Completing the square for a quadratic-plus-octic potential in five dimensions

(a) A particle in five dimensions has H = −∇² + V with V = r⁸/4 − r²/4 (ħ²/2m = 1). E₀ is its lowest energy with angular momentum ℓ = 3. Bound E₀ from below by factorizing H, and from above by a trial state.
(b) As in (a), with V = r⁸/2 − r²/4.
(c) As in (a), with V = 9r⁸ − r²/4.

Bounds are rounded outwards (lower ones down, upper ones up). Gaps, and the percentages by which bounds miss, come from the rounded numbers as printed.

(a) Writing ψ = r³Yf(r), with Y a spherical harmonic, makes f a radial function in 11 dimensions, with ∇²f = f″ + 10f′/r and weight r¹⁰.

For real W(r), integrating ‖f′ + Wf‖² by parts gives H = A†A + U, with A = d/dr + W and U = V + div W − W², where div W = W′ + 10W/r (it is enough to treat f that vanish near r = 0). As A†A ≥ 0, E₀ ≥ inf U, and a number lies under U if the difference can be written with no negative term.

With W = ar, U = r⁸/4 − (a² + 1/4)r² + 11a, and inf U is largest near a = 2.76. For W = 3r,
  div W = 33 and W² = 9r²
  U = r⁸/4 − 37r²/4 + 33
  U − 55/3 = r⁸/4 − 37r²/4 + 44/3 = r²(r² − 2)²(r²/4 + 1) + 3(r² − 53/24)² + 7/192 ≥ 0
so E₀ ≥ 55/3 > 18.3.

Upper bound. The mean energy of any trial state is at least E₀. Take f = φ = r^(3/2) e^(−2r²), so that f′/φ = 3/(2r) − 4r. Averaging over the normalized φ², ⟨rⁿ⁺²⟩/⟨rⁿ⟩ = (n + 14)/8, so ⟨1/r²⟩ = 2/3, ⟨r²⟩ = 7/4 and ⟨r⁸⟩ = 315/16. Then
  kinetic = ⟨16r² − 12 + 9/(4r²)⟩ = 28 − 12 + 3/2 = 35/2
  potential = ⟨r⁸/4 − r²/4⟩ = 315/64 − 7/16 = 287/64
and E₀ ≤ 35/2 + 287/64 = 1407/64 < 22.0.

So 18.3 ≤ E₀ ≤ 22.0, a gap of 17% of the height above the bottom of the well (21.8). Numerically (uncertified) E₀ ≈ 21.68. On the same scale the lower bound misses it by 16%, and the upper by 1.5%. In the numerical state, ⟨A†A⟩ makes up 16% of E₀ − 55/3 and ⟨U − 55/3⟩ the other 84%.

(b) With W = ar, U = r⁸/2 − (a² + 1/4)r² + 11a, and inf U is largest near a = 3.18. For W = 3r,
  div W = 33 and W² = 9r²
  U = r⁸/2 − 37r²/4 + 33
  U − 107/5 = r⁸/2 − 37r²/4 + 58/5 = (r² − 5/3)²(r⁴/2 + 5r²/3 + 25/6) + r²/108 + 7/270 ≥ 0
so E₀ ≥ 107/5 = 21.4.

Upper bound. Take f = φ = r^(5/2) e^(−11r²/4), so that f′/φ = 5/(2r) − 11r/2. Averaging over the normalized φ², ⟨rⁿ⁺²⟩/⟨rⁿ⟩ = (n + 16)/11, so ⟨1/r²⟩ = 11/14, ⟨r²⟩ = 16/11 and ⟨r⁸⟩ = 11520/1331. Then
  kinetic = ⟨121r²/4 − 55/2 + 25/(4r²)⟩ = 44 − 55/2 + 275/56 = 1199/56
  potential = ⟨r⁸/2 − r²/4⟩ = 5760/1331 − 4/11 = 5276/1331
and E₀ ≤ 1199/56 + 5276/1331 < 25.4.

So 21.4 ≤ E₀ ≤ 25.4, a gap of 16% of the height above the bottom of the well (25.1). Numerically (uncertified) E₀ ≈ 25.03. On the same scale the lower bound misses it by 14%, and the upper by 1.5%. In the numerical state, ⟨A†A⟩ makes up 30% of E₀ − 107/5 and ⟨U − 107/5⟩ the other 70%.

(c) With W = ar, U = 9r⁸ − (a² + 1/4)r² + 11a, and inf U is largest near a = 5.68. For W = 6r,
  div W = 66 and W² = 36r²
  U = 9r⁸ − 145r²/4 + 66
  U − 116/3 = 9r⁸ − 145r²/4 + 82/3 = 9(r⁴ − 1)² + 18(r² − 145/144)² + 95/1152 ≥ 0
so E₀ ≥ 116/3 > 38.6.

Upper bound. Take f = φ = r^(5/2) e^(−9r²/2), so that f′/φ = 5/(2r) − 9r. Averaging over the normalized φ², ⟨rⁿ⁺²⟩/⟨rⁿ⟩ = (n + 16)/18, so ⟨1/r²⟩ = 9/7, ⟨r²⟩ = 8/9 and ⟨r⁸⟩ = 880/729. Then
  kinetic = ⟨81r² − 45 + 25/(4r²)⟩ = 72 − 45 + 225/28 = 981/28
  potential = ⟨9r⁸ − r²/4⟩ = 880/81 − 2/9 = 862/81
and E₀ ≤ 981/28 + 862/81 = 103597/2268 < 45.7.

So 38.6 ≤ E₀ ≤ 45.7, a gap of 16% of the height above the bottom of the well (45.1). Numerically (uncertified) E₀ ≈ 45.09. On the same scale the lower bound misses it by 14%, and the upper by 1.4%. In the numerical state, ⟨A†A⟩ makes up 18% of E₀ − 116/3 and ⟨U − 116/3⟩ the other 82%.